Ground-state bootstrap of a loop of five Josephson junctions

Superconducting islands 1, 2, 3 and 4 and the ground, 0, are joined by the junctions 1–0, 1–4, 2–0 (area 2), 2–3 and 3–4 (flux phase π). A junction of the default area, 1, has capacitance C and Josephson energy 2, in units of e²/2C. A further capacitance C joins each of 1–0, 2–0, 3–0 and 4–0. H = 4nᵀc⁻¹n + V, where c is the capacitance matrix in units of C, nⱼ = −i ∂/∂φⱼ counts Cooper pairs, with no cut-off, and
  V = −2 cos φ₁ − 4 cos φ₂ − 2 cos(φ₁ − φ₄) − 2 cos(φ₂ − φ₃) + 2 cos(φ₃ − φ₄).
Bound the ground energy E₀ on both sides.

Bounds, including derived ones, are rounded outwards (lower ones down, upper ones up). Gaps and growth factors come from the printed numbers.

Here c = [3, 0, 0, −1; 0, 4, −1, 0; 0, −1, 3, −1; −1, 0, −1, 3], so the charging energy is (29n₁² + 2n₁n₂ + 8n₁n₃ + 22n₁n₄ + 21n₂² + 16n₂n₃ + 6n₂n₄ + 32n₃² + 24n₃n₄ + 33n₄²)/19. The ground state is invariant under (φ₁, φ₂, φ₃, φ₄) → (−φ₁, −φ₂, −φ₃, −φ₄). For an angle θ, write i[H, θ] = 2κm with [θ, m] = i, and V′ = i[m, V]. The stationarity of m sin tθ is the recursion 2κt⟨m cos tθ m⟩ = ⟨V′ sin tθ⟩ − ½κt³⟨cos tθ⟩. For instance, at t = 1:
  θ = φ₁: κ = 29/19, m = (29n₁ + n₂ + 4n₃ + 11n₄)/29, V′ = (58 sin φ₁ + 4 sin φ₂ + 36 sin(φ₁ − φ₄) − 6 sin(φ₂ − φ₃) + 14 sin(φ₃ − φ₄))/29
    ⟨m cos θ m⟩ = (1102 − 841⟨cos φ₁⟩ + 684⟨cos φ₄⟩ − 1102⟨cos 2φ₁⟩ − 76⟨cos(φ₁ + φ₂)⟩ + 76⟨cos(φ₁ − φ₂)⟩ − 684⟨cos(2φ₁ − φ₄)⟩ + 114⟨cos(φ₁ + φ₂ − φ₃)⟩ − 266⟨cos(φ₁ + φ₃ − φ₄)⟩ + 266⟨cos(φ₁ − φ₃ + φ₄)⟩ − 114⟨cos(φ₁ − φ₂ + φ₃)⟩)/3364
  θ = φ₁ − φ₄: κ = 40/19, m = 0.45n₁ − 0.05n₂ − 0.2n₃ − 0.55n₄, V′ = 0.9 sin φ₁ − 0.2 sin φ₂ + 2 sin(φ₁ − φ₄) + 0.3 sin(φ₂ − φ₃) − 0.7 sin(φ₃ − φ₄)
    ⟨m cos θ m⟩ = (380 + 171⟨cos φ₄⟩ − 400⟨cos(φ₁ − φ₄)⟩ − 133⟨cos(φ₁ − φ₃)⟩ − 171⟨cos(2φ₁ − φ₄)⟩ + 38⟨cos(φ₁ + φ₂ − φ₄)⟩ − 38⟨cos(φ₁ − φ₂ − φ₄)⟩ − 380⟨cos(2φ₁ − 2φ₄)⟩ − 57⟨cos(φ₁ + φ₂ − φ₃ − φ₄)⟩ + 133⟨cos(φ₁ + φ₃ − 2φ₄)⟩ + 57⟨cos(φ₁ − φ₂ + φ₃ − φ₄)⟩)/1600

For a real periodic F, H is the local energy ε = (H exp F)/exp F plus a positive form in the operators ∂ⱼ − ∂ⱼF. Take
  F = 0.6 cos φ₁ + 1.1 cos φ₂ + 0.5 cos(φ₁ − φ₄) + 0.5 cos(φ₂ − φ₃) − 0.5 cos(φ₃ − φ₄)
  ∂₁F = −0.6 sin φ₁ − 0.5 sin(φ₁ − φ₄)
  ∂₂F = −1.1 sin φ₂ − 0.5 sin(φ₂ − φ₃)
  ∂₃F = 0.5 sin(φ₂ − φ₃) + 0.5 sin(φ₃ − φ₄)
  ∂₄F = 0.5 sin(φ₁ − φ₄) − 0.5 sin(φ₃ − φ₄)
  ε = (−6535 − 4120 cos φ₁ − 10580 cos φ₂ − 1430 cos φ₃ − 1080 cos φ₄ + 1044 cos 2φ₁ + 132 cos(φ₁ + φ₂) − 3600 cos(φ₁ − φ₄) + 700 cos(φ₁ − φ₃) − 132 cos(φ₁ − φ₂) + 2541 cos 2φ₂ + 750 cos(φ₂ − φ₄) − 3900 cos(φ₂ − φ₃) + 3500 cos(φ₃ − φ₄) + 1080 cos(2φ₁ − φ₄) − 220 cos(φ₁ + φ₂ − φ₄) − 180 cos(φ₁ + φ₂ − φ₃) + 420 cos(φ₁ + φ₃ − φ₄) − 420 cos(φ₁ − φ₃ + φ₄) + 180 cos(φ₁ − φ₂ + φ₃) + 220 cos(φ₁ − φ₂ − φ₄) + 1430 cos(2φ₂ − φ₃) − 550 cos(φ₂ + φ₃ − φ₄) + 550 cos(φ₂ − φ₃ + φ₄) + 1000 cos(2φ₁ − 2φ₄) + 300 cos(φ₁ + φ₂ − φ₃ − φ₄) − 700 cos(φ₁ + φ₃ − 2φ₄) − 300 cos(φ₁ − φ₂ + φ₃ − φ₄) + 925 cos(2φ₂ − 2φ₃) − 750 cos(φ₂ − 2φ₃ + φ₄) + 1025 cos(2φ₃ − 2φ₄))/3800
A sum of squares proves ε ≥ −6.2, so E₀ ≥ −6.2.

At level L, an operator O combines products of up to L of V's exponentials, and of up to L − 1 with one nⱼ. Every state has ⟨O†O⟩ ≥ 0, and the ground state is stationary and has ⟨O†[H, O]⟩ ≥ 0 too. The least and greatest ⟨H⟩ that they allow bound E₀, by exactly checked semidefinite duals. The gap is from the lower bound to the best trial energy, relative to the zero-point energy, E₀ − min V ≈ 4.77.

L | operators | lower, from ⟨O†O⟩ alone | lower | upper | gap | seconds
1 | 15 | −6.99 | −6.81 | none | 0.36 | 0.2
2 | 105 | −5.176 | −5.137 | −3.29 | 0.0050 | 160

Trial states give E₀ ≤ −4.24 (a product state) and E₀ ≤ −5.113 (all |nⱼ| ≤ 6). With constraints left out at level 2:

restriction | lower | distance from the best trial energy grows by
only multiples of one term's angle | −5.38 | ×11
no new operator uses φ₁ | −5.23 | ×4.9
no new operator uses φ₂ − φ₃ | −5.214 | ×4.2

The constraints bound other means too. The last two columns are uncertified.

mean of | certified at level 2, with ⟨H⟩ ≤ the trial energy | an optimum of ⟨O†O⟩ ≥ 0 at level 1 | product state
cos φ₁ | [0.46, 0.61] | 0.73 | 0.64
cos(φ₁ − φ₄) | [0.35, 0.51] | 0.69 | 0.29

With a flux phase of 0 on junction 3–4 instead, level 2 and a trial state put E₀ in [−6.272, −6.246], lower by at least 1.10. The harmonic approximation min V + ½Σω, with min V ≈ −9.888 and ω ≈ 2.01, 2.80, 3.06, 3.27, gives −4.318, which is provably too high.